The C2–C3 π bond order in phosphinine from energy bounds alone

Phosphinine, C₅H₅P, is the planar ring P–CH–CH–CH–CH–CH, numbered 1 to 6 in that order. The ring atoms lie on a circle in the yz plane, with z pointing from its centre to P1 and numbers increasing from +z towards +y, and outside bonds are radial. Its bonds, and their symmetric copies, are P1–C2 = 1.74, C2–C3 = 1.40, C3–C4 = 1.40 and C–H = 1.09 Å. Ĥ is the Coulomb Hamiltonian of 6 π electrons (44 more are frozen) in 6 orbitals: π₁² π₂² π₃² of Hartree–Fock (RHF) in cc-pVDZ, and the 3 virtual π combinations closest to the STO-3G space. Its rounded integrals define a finite-basis problem, not the continuum one. Energies are in mEh, with totals counted from E(RHF) = −532.973 Eh. The Fock levels are π₁ −491 (23% on C4), π₂ −358 (27% each on C2 and C6), π₃ −318 (39% on P1), π₄ 169 (44% on P1), π₅ 222 (27% each on C3 and C5) and π₆ 414 (26% on C4). Percentages are uncertified weights of orbitals on atoms and, below, of vectors in excitations i → a of the RHF determinant (only the largest are listed).

ψ is the lowest of 95 ¹A₁ states (in C₂v), and A is the C2–C3 π bond order, ½(u†v + v†u) summed over spin, for their atomic p_x orbitals u and v, averaged over its C₂v images. Operators are projected on these states. Atomic orbitals are the valence STO-3G functions, projected on the active orbitals and Löwdin-orthogonalized. Enclose ⟨A⟩ in ψ from the concavity of the lowest energy of Ĥ + λA, using a sharp floor under the second level and these trial states, found anew at each λ in fixed orbitals: configuration interaction truncated by excitation rank. Bounds are rounded outwards. Widths are taken from the printed bounds; other table entries, intermediate steps and diagnostics use unrounded values.

As exceptions, the worked example's bounds on ⟨A⟩, its δ, each λ* and ratios quoted in the text come from the printed numbers. The Ritz bound U is rounded up, and Temple's L down.

Shell by shell, RHF gives 2×0.1666 (π₁) + 2×0.2489 (π₂) − 2×0.0723 (π₃) ≈ 0.69. A's spectrum lies between A₋ = −1 and A₊ = 1. With ψ as a trial state, the lowest ¹A₁ level of Ĥ + λ(A − 0.69) obeys E₀(λ) ≤ E₀(0) + λ(⟨A⟩ − 0.69). So ⟨A⟩ is enclosed by a Ritz bound U ≥ E₀(0) and Temple's L = E − σ²/(β − E) ≤ E₀(±λ), where E and σ are a trial state's mean energy and spread. β is the second level (at λ = 0, 42% π₃ → π₄) rounded down, and is proved by an untimed Cholesky factorization after lifting the lowest state. λ is in mEh.

CISDT (64 functions) has U = −60.3. At λ = 200, L = −74.95 − 72.342²/(225 + 74.95) ≈ −92.4, so ⟨A⟩ ≥ 0.69 + (−92.4 + 60.3)/200 ≈ 0.52. At λ = −200, L = −60.04 − 60.214²/(252 + 60.04) ≈ −71.7, so ⟨A⟩ ≤ 0.69 + (−60.3 + 71.7)/200 ≈ 0.75.
λ | E | σ | β | L | ⟨A⟩
−1000 | −157.4 | 68.4 | 144 | −173.0 | ≤ 0.81
−500 | −81.1 | 60.4 | 221 | −93.2 | ≤ 0.76
−200 | −60.0 | 60.2 | 252 | −71.7 | ≤ 0.75
−100 | −58.6 | 61.5 | 259 | −70.6 | ≤ 0.80
−50 | −59.1 | 62.5 | 260 | −71.4 | ≤ 0.92
0 | −60.4 | 63.8 | 261 | −73.1 | –
50 | −62.6 | 65.4 | 259 | −75.9 | ≥ 0.37
100 | −65.7 | 67.3 | 256 | −79.8 | ≥ 0.49
200 | −74.9 | 72.3 | 225 | −92.4 | ≥ 0.52
500 | −136.1 | 108 | 15 | −213.5 | ≥ 0.38
1000 | −551.9 | 209 | −327 | −746.6 | ≥ 0.00

Summed over excited states, the uncertified curvature −E₀″(0) is χ = 2×0.152²/325 (42% π₃ → π₄) + 2×0.123²/344 (47% π₃ → π₄) + 2×0.0913²/713 (25% π₂ π₃ → π₄ π₅) + 2×0.0992²/775 (26% π₁ π₂ → π₄ π₅) + … ≈ 0.000372. If the uncertainty δ = U − L(0) = 12.8 and χ stayed constant, ±λ would give a width of 2δ/λ + χλ, which is least, 0.20, at λ* = √(25.6/0.000372) ≈ 260. Of the actual 0.23, rounding aside, about 51% comes from the errors of L, 35% from curvature and the rest from the error of U.

For each trial space, trying round λ in a range set by λ*, the excitation gap and A's spread, and with the width in units of 0.0360, the distance from RHF's 0.6865 to the uncertified true 0.6505:
trial | dimension | ms each | δ | λ* | best λ tried | lower | upper | width
RHF | 1 | <0.1 | 170 | 960 | 200, −500 | −0.4 | A₊ | 39
CISD | 31 | 0.2 | 15 | 280 | ±200 | 0.51 | 0.77 | 7.2
CISDT | 64 | 0.5 | 13 | 260 | ±200 | 0.52 | 0.75 | 6.4
CISDTQ | 89 | 0.4 | 0.23 | 35 | ±50 | 0.636 | 0.664 | 0.78
CISDTQ5 | 94 | 0.5 | 0.22 | 34 | ±50 | 0.636 | 0.664 | 0.78

From CISDT to CISDTQ5, δ shrinks 59-fold and the width 8.2-fold. The RHF value, 0.6865, is first excluded by CISDTQ, and that proves that correlation in this space lowers ⟨A⟩ by 0.022 to 0.051. Of the uncertified shift, −0.0360, changes of occupation (chiefly π₁ −0.036, π₂ −0.075, π₃ −0.083, π₄ +0.085 and π₅ +0.076) supply −0.0375. The other 0.0015 is off-diagonal, A_pq times the density matrix, with its largest terms from π₃–π₆ (2×0.115×(−0.00291) ≈ −0.00067), π₄–π₆ (2×0.0529×0.00585 ≈ 0.00062) and π₁–π₄ (2×0.115×0.00252 ≈ 0.00058).